He⁺, 2 bohr off the centre of a cavity of radius 10, m = 2: a lower bound from the local energy, built term by term

An electron moves at distance a from a nucleus A of charge 2, fixed on the z axis at z = −1. Its distance from the point B on that axis at z = 1 is b, and a hard wall confines it to b ≤ 10. E is the lowest level with angular momentum 2 about the z axis. In atomic units
  H = −∇²/2 + V, with V = −2/a.
A large variational calculation gives E ≈ −0.213952 (computed). The task is to prove a lower bound without a basis set.

The configurations are |a − b| ≤ 2 ≤ a + b with b ≤ 10. Let c = (a² + b² − 4)/(2ab), the cosine of the angle between the directions to A and B. The lowest state is unique and has no nodes beyond those that its symmetry forces, so it is χ times a function of a and b, where χ = (x + iy)². As ∇²χ = 0, ∇²(χf) = χΔf, where Δf = ∇²f + 2∇χ·∇f/χ. Then
  |∇a|² = 1, |∇b|² = 1, ∇a·∇b = c, Δa = 6/a, Δb = 6/b.

The local energy of φ = χ exp(−S) is
  W = Hφ/φ = V + ΔS/2 − |∇S|²/2.
For any state ψ of this form, integration by parts gives ⟨ψ|H − W|ψ⟩ = ∫|∇ψ − ψ∇φ/φ|²/2 ≥ 0, so E ≥ inf W (Barta's inequality). Here S must be finite inside the region. It may have cusps, but no kink across a surface, which would add a delta function to W. W is concave in the coefficients of S, so optimizing them is a convex problem with one constraint for each configuration, and only a few constraints are active. Adding a multiple of f to S changes W at the rate Δf/2 − ∇S·∇f. It can raise the best bound by at most its coefficient times the sum of these rates, weighted by the active constraints' Lagrange multipliers. Limits are for ε → 0⁺. Where W diverges, the constraint is that its leading coefficient is not negative, and the rates are those of that coefficient. The rates use the printed coefficients. Multipliers and optimized values are only computed. The multipliers add up to 1, apart from those where W diverges, and negligible ones are left out. “Proved” means that W ≥ the bound, with its denominators cleared, was verified rigorously for all configurations by Bernstein subdivision. Proved bounds are rounded down, and the gaps and their percentages come from the bounds and E as printed.

Start with S = αa + β ln(100 − b²), for which
  W = (3α − 2)/a − α²/2 − 7β/(100 − b²) + 2αβbc/(100 − b²) − 2(β² + β)b²/(100 − b²)².
With β = 0 and α = 0.667, E ≥ −0.2224 is proved, which leaves a gap of 0.0084 to the computed E.
At the optimum, the active constraints are:
  (1) a = 5, b = 7 (on the axis, on the side of A): multiplier 0.62
  (2) a = 3, b = 5 (on the axis, on the side of A): W = −α²/2 + 2αβ/15 − 2β²/225 + α − 23β/225 − 2/3, multiplier 0.23
  (3) a = 7, b = 5 (on the axis, on the side of B): W = −α²/2 + 2αβ/15 − 2β²/225 + 3α/7 − 23β/225 − 2/7, multiplier 0.15
Constraint (1) lies on a = b − 2, where
  W = −7β/(100 − b²) − 2βb²/(100 − b²)² + (3α − 2)/(b − 2) − (α − 2βb/(100 − b²))²/2.

Each new term comes from a scan of simple ones, with constants sized from the variational wave function. Every candidate in turn is added, with all the coefficients roughly optimized, and one is picked by how much of the gap it closes, with a penalty for a long Δf. The other candidates shown are sampled afterwards, favouring those that gain, but leaving out any that beat it or nearly tie. Pairs of the candidates shown are tried too, though some may be skipped. A pair is kept only if it looks clearly better than those tried that include the term picked and have no tiny coefficient. The search also tries dropping a term that it added earlier, or changing any constant in it. These tries are reported only when they are adopted.

Round 1. About 30 candidates are tried for a term γf, including these:
  f = a/(120 − b²), Δf = 6/(a(120 − b²)) + 14a/(120 − b²)² + 4bc/(120 − b²)² + 8ab²/(120 − b²)³.
  f = a/(30 + b²), Δf = 6/(a(30 + b²)) − 14a/(30 + b²)² − 4bc/(30 + b²)² + 8ab²/(30 + b²)³.
  f = b⁴, Δf = 36b².
  f = b², Δf = 14.
  f = b²/(10 + a), Δf = 14/(10 + a) − 6b²/(a(10 + a)²) − 4bc/(10 + a)² + 2b²/(10 + a)³.
With all the coefficients optimized again:
  f | rates at (1), (2), (3) | weighted sum | best γ | bound
  a/(120 − b²) | 0.0023, 0.0051, −0.00033 | 0.0025 | 1.6 | −0.2209
  a/(30 + b²) | 0.00077, 0.0042, −0.0042 | 0.00081 | no gain (meaning under about 1% of what is left to gain)
  b⁴ | −33, 120, 120 | 25 | no gain
  b² | −2.3, 0.33, 0.33 | −1.3 | −0.0044 | −0.2190
  b²/(10 + a) | −0.19, −0.072, 0.011 | −0.13 | −0.0082 | −0.2221
Keep b², so that S = αa + β ln(100 − b²) + γb².
With γ = −0.004, β = −0.45 and α = 0.667, E ≥ −0.2193 is proved, which leaves a gap of 0.0053.
At the optimum, the active constraints are:
  (1) a = 9.6, b = 7.6 (on the axis, on the side of B): multiplier 0.54
  (2) a = 3, b = 1 (on the axis, on the side of B): multiplier 0.46
  (3) a = ε, b = 2 + ε (at A): εW → 3α − 2, multiplier 0.033
Constraint (1) lies on a = 2 + b, where
  W = 7γ − 7β/(100 − b²) − 2βb²/(100 − b²)² + (3α − 2)/(2 + b) − (α + 2γb − 2βb/(100 − b²))²/2.

Round 2. About 30 candidates are tried for a term δf, including these:
  f = ln(100 + a² − b²), Δf = −16/(100 + a² − b²)².
  f = a/(10 + b²), Δf = 6/(a(10 + b²)) − 14a/(10 + b²)² − 4bc/(10 + b²)² + 8ab²/(10 + b²)³.
  f = b²/(10 + a).
  f = b³, Δf = 24b.
  f = b⁴.
With all the coefficients optimized again:
  f | rates at (1), (2), (3) | weighted sum | best δ | bound
  ln(100 + a² − b²) | −0.023, −0.025, 0 | −0.024 | no gain
  a/(10 + b²) | 0.0069, −0.12, 0.21 | −0.045 | −0.026 | −0.2186
  b²/(10 + a) | −0.20, 0.42, −0.12 | 0.081 | 0.024 | −0.2187
  b³ | −42, 10, 0 | −18 | −0.00033 | −0.2168
  b⁴ | −310, 15, 0 | −160 | −0.000030 | −0.2162
Keep b⁴, so that S = αa + β ln(100 − b²) + γb² + δb⁴.
With δ = −0.00003, γ = −0.008, β = −0.947 and α = 0.6667, E ≥ −0.2164 is proved, which leaves a gap of 0.0024.
At the optimum, the active constraints are:
  (1) a = 6.4, b = 4.4 (on the axis, on the side of B): multiplier 0.76
  (2) a = 2.3, b = 4.3 (on the axis, on the side of A): multiplier 0.16
  (3) a = 10.5, b = 8.5 (on the axis, on the side of B): multiplier 0.08
  (4) a = ε, b = 2 + ε (at A): εW → 3α − 2, multiplier 0.044

Round 3. About 30 candidates are tried for a term ηf, including these:
  f = ln(100 + a²), Δf = 14/(100 + a²) − 4a²/(100 + a²)².
  f = ab⁴, Δf = 36ab² + 6b⁴/a + 8b³c.
  f = b²/(2 + a), Δf = 14/(2 + a) − 6b²/(a(2 + a)²) − 4bc/(2 + a)² + 2b²/(2 + a)³.
  f = a², Δf = 14.
  f = a(a² − b²), Δf = 10a − 6b²/a − 4bc.
  f = a³, Δf = 24a.
With all the coefficients optimized again:
  f | rates at (1), (2), (3), (4) | weighted sum | best η | bound
  ln(100 + a²) | −0.017, 0.035, −0.075, 0 | −0.013 | −0.019 | −0.21621
  ab⁴ | 985, 791, −14600, 48 | −290 | no gain
  b²/(2 + a) | 0.080, −0.60, −0.57, −3 | −0.21 | −0.0014 | −0.21598
  a² | −1.8, 3.8, −15, 0 | −2.0 | no gain
  a(a² − b²) | −18, −5.8, −68, −12 | −21 | −0.000085 | −0.21595
  a³ | −7.9, 17, −220, 0 | −21 | no gain
Keep a(a² − b²), so that S = αa + β ln(100 − b²) + γb² + δb⁴ + ηa(a² − b²).
With η = −0.00008, δ = −0.000034, γ = −0.0086, β = −0.98 and α = 0.668, E ≥ −0.2161 is proved, which leaves a gap of 0.0021.
At the optimum, the active constraints are:
  (1) a = 3.65, b = 5.65 (on the axis, on the side of A): multiplier 0.57
  (2) a = 5.1, b = 3.1 (on the axis, on the side of B): multiplier 0.4
  (3) a = 6.9, b = 8.9 (on the axis, on the side of A): multiplier 0.03

Round 4. About 25 candidates are tried for a term ζf, including these:
  f = ln(10 + a²), Δf = 14/(10 + a²) − 4a²/(10 + a²)².
  f = ab⁴.
  f = a³.
  f = a/(300 − b²), Δf = 6/(a(300 − b²)) + 14a/(300 − b²)² + 4bc/(300 − b²)² + 8ab²/(300 − b²)³.
  f = a/(100 + b²), Δf = 6/(a(100 + b²)) − 14a/(100 + b²)² − 4bc/(100 + b²)² + 8ab²/(100 + b²)³.
With all the coefficients optimized again:
  f | rates at (1), (2), (3) | weighted sum | best ζ | bound
  ln(10 + a²) | 0.028, −0.037, −0.21 | −0.0051 | −0.15 | −0.21531
  ab⁴ | 1100, 580, −17000 | 350 | 0.0000021 | −0.21548
  a³ | 15, 8.5, −98 | 9.0 | 0.00021 | −0.21456
  a/(300 − b²) | 0.00054, −0.000047, −0.0054 | 0.00013 | 16 | −0.21479
  a/(100 + b²) | 0.00061, −0.0024, −0.0015 | −0.00066 | −2.0 | −0.21501
Keep a³, so that S = αa + β ln(100 − b²) + γb² + δb⁴ + ηa(a² − b²) + ζa³.
With ζ = 0.0002, η = −0.000308, δ = −0.000048, γ = −0.00916, β = −0.998 and α = 0.6664, E ≥ −0.21459 is proved, which leaves a gap of 0.00064.
At the optimum, the active constraints are:
  (1) a = 5.35, b = 4.97 (on the side of B): multiplier 0.72
  (2) a = 4.8, b = 6.8 (on the axis, on the side of A): multiplier 0.14
  (3) a = 1.15, b = 0.85 (between A and B): multiplier 0.08
  (4) a = 8, b = 6 (on the axis, on the side of B): multiplier 0.03
  (5) a = 7, b = 9 (on the axis, on the side of A): multiplier 0.03
Constraint (3) lies on a = 1 + 0.5ℓ, b = 1 − 0.5ℓ for some ℓ, where
  W = (6ζ + η)(2 + ℓ) + η(2 − ℓ) + 7γ + 9δ(2 − ℓ)²/2 − 28β/((18 + ℓ)(22 − ℓ)) − 8β(2 − ℓ)²/((18 + ℓ)²(22 − ℓ)²) + 2(3α − 2)/(2 + ℓ) + 12ηℓ/(2 + ℓ) − (α − γ(2 − ℓ) − 0.5δ(2 − ℓ)³ + 0.75ζ(2 + ℓ)² + 0.5η(2 + ℓ)² + 0.5η(4 − ℓ²) + 2ηℓ + 4β(2 − ℓ)/((18 + ℓ)(22 − ℓ)))²/2.

Round 5. About 20 candidates are tried for a term κf, including these:
  f = ln(10 + a²).
  f = ab, Δf = 6a/b + 6b/a + 2c. It makes εW → 6κ at a = 2 + ε, b = ε, so κ ≥ 0.
  f = ab⁴.
  f = a/(30 + b²).
  f = a/(120 − b²).
  f = a²/(10 + a), Δf = 14/(10 + a) − 10a/(10 + a)² + 2a²/(10 + a)³.
  f = a²/(5 + a), Δf = 14/(5 + a) − 10a/(5 + a)² + 2a²/(5 + a)³.
With all the coefficients optimized again:
  f | rates at (1), (2), (3), (4), (5) | weighted sum | best κ | bound
  ln(10 + a²) | −0.050, −0.051, 0.46, −0.085, −0.23 | −0.016 | −0.018 | −0.21446
  ab | 0.0079, −1.5, 5.5, −2.9, −14 | −0.27 | no gain
  ab⁴ | 1040, 369, 15.4, 607, −20600 | 200 | 0.00000014 | −0.21454
  a/(30 + b²) | −0.0033, 0.00065, 0.055, −0.00095, 0.0017 | 0.0021 | 0.18 | −0.21441
  a/(120 − b²) | 0.000526, −0.0000820, 0.0168, −0.00237, −0.0537 | 0.000029 | no gain
  a²/(10 + a) | −0.050, −0.043, 0.45, −0.22, −0.59 | −0.030 | −0.0038 | −0.21451
  a²/(5 + a) | −0.081, −0.074, 0.77, −0.28, −0.75 | −0.038 | −0.0039 | −0.21449
Keep a/(30 + b²), so that S = αa + β ln(100 − b²) + γb² + δb⁴ + ηa(a² − b²) + ζa³ + κa/(30 + b²).
With κ = 0.2, ζ = 0.00034, η = −0.00049, δ = −0.0000583, γ = −0.0091, β = −1 and α = 0.6603, E ≥ −0.21443 is proved, which leaves a gap of 0.00048.

In all, S = 0.6603a − ln(100 − b²) − 0.0091b² − 0.0000583b⁴ − 0.00049a(a² − b²) + 0.00034a³ + 0.2a/(30 + b²)
gives E ≥ −0.21443. The gap is 5.7% of the first one. Optimized, all the terms give −0.21441, and leaving out one that was added earlier would give:
  without b²: −0.2213
  without b⁴: −0.2174
  without a(a² − b²): −0.21581
  without a³: −0.21533